The best order of 9 unequal ions in a linear harmonic trap

9 classical particles move on the x axis: 2 of kind A (charge q = 1, trap energy 0.5x² + 0.1x), 6 of kind B (charge q = 1, trap energy 0.5x² − 0.2x) and 1 of kind C (charge q = 3, trap energy 1.5x² − 0.6x). A pair at distance r adds qq′/r. Find the order in the ground state, and enclose its energy E₀.

Bounds, including the cost of other orders, are rounded outwards (lower ones down, upper ones up), and the closest rival's energy down and its slack up. Percentages come from the printed bounds.

In a fixed order each pair energy is convex in x′ − x, so it lies above its tangent at trial positions, a constant force qq′/r². The particles then decouple. With G the net force on one from the others and the linear term, minimizing kx²/2 − Gx, where k = q, gives E ≥ E_trial − Σ (kx − G)²/(2k) for that whole order. Take AABBCBBBB at −2.87, −2.07, −1.39, −0.75, 0.16, 1.06, 1.68, 2.34, 3.12. For each later particle, a row gives the distance, the pair energy and the force on that particle.
A₁ | 0.8, 1.25, 1.563 | 1.48, 0.6757, 0.457 | 2.12, 0.4717, 0.222 | 3.03, 0.9901, 0.327 | 3.93, 0.2545, 0.065 | 4.55, 0.2198, 0.048 | 5.21, 0.1919, 0.037 | 5.99, 0.1669, 0.028
A₂ | 0.68, 1.4706, 2.163 | 1.32, 0.7576, 0.574 | 2.23, 1.3453, 0.603 | 3.13, 0.3195, 0.102 | 3.75, 0.2667, 0.071 | 4.41, 0.2268, 0.051 | 5.19, 0.1927, 0.037
B₃ | 0.64, 1.5625, 2.441 | 1.55, 1.9355, 1.249 | 2.45, 0.4082, 0.167 | 3.07, 0.3257, 0.106 | 3.73, 0.2681, 0.072 | 4.51, 0.2217, 0.049
B₄ | 0.91, 3.2967, 3.623 | 1.81, 0.5525, 0.305 | 2.43, 0.4115, 0.169 | 3.09, 0.3236, 0.105 | 3.87, 0.2584, 0.067
C₅ | 0.9, 3.3333, 3.704 | 1.52, 1.9737, 1.298 | 2.18, 1.3761, 0.631 | 2.96, 1.0135, 0.342
B₆ | 0.62, 1.6129, 2.601 | 1.28, 0.7813, 0.61 | 2.06, 0.4854, 0.236
B₇ | 0.66, 1.5152, 2.296 | 1.44, 0.6944, 0.482
B₈ | 0.78, 1.2821, 1.644
particle | G | kx | slack
A₁ | −2.847 | −2.87 | 0.00026
A₂ | −2.138 | −2.07 | 0.0023
B₃ | −1.264 | −1.39 | 0.0079
B₄ | −0.832 | −0.75 | 0.0034
C₅ | 0.427 | 0.48 | 0.00047
B₆ | 1.096 | 1.06 | 0.00065
B₇ | 1.715 | 1.68 | 0.00061
B₈ | 2.358 | 2.34 | 0.00016
B₉ | 3.085 | 3.12 | 0.00061
The rows' pair energies sum to 4.2206 + 4.5792 + 4.7217 + 4.8427 + 7.6966 + 2.8796 + 2.2096 + 1.2821, and the trap adds 15.3226. The minimum for AABBCBBBB is therefore in [47.738, 47.755].

trial for AABBCBBBB | lower | upper | gap/E₀
equal spacing 0.7 from −2.7, matched to the equilibrium | 34 | 49 | 31%
equilibrium rounded to 0.1 | 46.7 | 47.9 | 2.5%
equilibrium rounded to 0.01 | 47.738 | 47.755 | 0.036%
equilibrium rounded to 0.001 | 47.75355 | 47.75381 | 0.00054%

The closest rival, AABBBCBBB, taken at −2.89, −2.1, −1.42, −0.81, −0.21, 0.68, 1.62, 2.3, 3.08, has the unbalanced forces 0.005, 0.009, −0.035, 0.062, −0.047, −0.057, 0.041, −0.015, 0.027, so it can't go below its energy less its slack, 47.8148 − 0.0056 = 47.8092. Certifying all 252 orders at their equilibria, in interval arithmetic, took 0.7 s. The table has the lowest 14 and the highest two.
rank | order | spacings | E, at least
1 | AABBCBBBB | 0.79, 0.69, 0.63, 0.91, 0.90, 0.62, 0.66, 0.77 | 47.75379
2 | AABBBCBBB | 0.79, 0.68, 0.61, 0.60, 0.89, 0.94, 0.68, 0.78 | 47.8145
3 | AABCBBBBB | 0.80, 0.71, 0.96, 0.89, 0.59, 0.60, 0.65, 0.77 | 47.8516
4 | ABABCBBBB | 0.80, 0.66, 0.64, 0.91, 0.91, 0.62, 0.66, 0.77 | 47.955
5 | ABABBCBBB | 0.80, 0.65, 0.62, 0.60, 0.89, 0.95, 0.68, 0.78 | 48.013
6 | AABBBBCBB | 0.79, 0.67, 0.60, 0.58, 0.58, 0.89, 1.02, 0.81 | 48.040
7 | ABACBBBBB | 0.81, 0.68, 0.97, 0.89, 0.59, 0.60, 0.65, 0.77 | 48.059
8 | AACBBBBBB | 0.83, 1.07, 0.89, 0.58, 0.57, 0.59, 0.65, 0.77 | 48.125
9 | ABBACBBBB | 0.81, 0.66, 0.61, 0.92, 0.91, 0.62, 0.66, 0.77 | 48.142
10 | BAABCBBBB | 0.75, 0.66, 0.64, 0.91, 0.91, 0.62, 0.66, 0.77 | 48.188
11 | ABBABCBBB | 0.80, 0.65, 0.60, 0.60, 0.89, 0.95, 0.68, 0.78 | 48.195
12 | ABABBBCBB | 0.79, 0.64, 0.61, 0.58, 0.58, 0.89, 1.02, 0.81 | 48.237
13 | BAABBCBBB | 0.75, 0.66, 0.62, 0.60, 0.89, 0.95, 0.68, 0.78 | 48.245
14 | BAACBBBBB | 0.76, 0.68, 0.97, 0.89, 0.59, 0.60, 0.65, 0.77 | 48.295
251 | CBBBBBABA | 0.95, 0.58, 0.55, 0.54, 0.55, 0.57, 0.64, 0.73 | 52.14
252 | CBBBBBBAA | 0.95, 0.58, 0.55, 0.54, 0.55, 0.57, 0.61, 0.74 | 52.32
The first equilibrium's energy is at most 47.75380. So 47.75379 ≤ E₀ ≤ 47.75380, and the ground state is AABBCBBBB. Any other order costs at least 0.060 more, about 0.13% of E₀.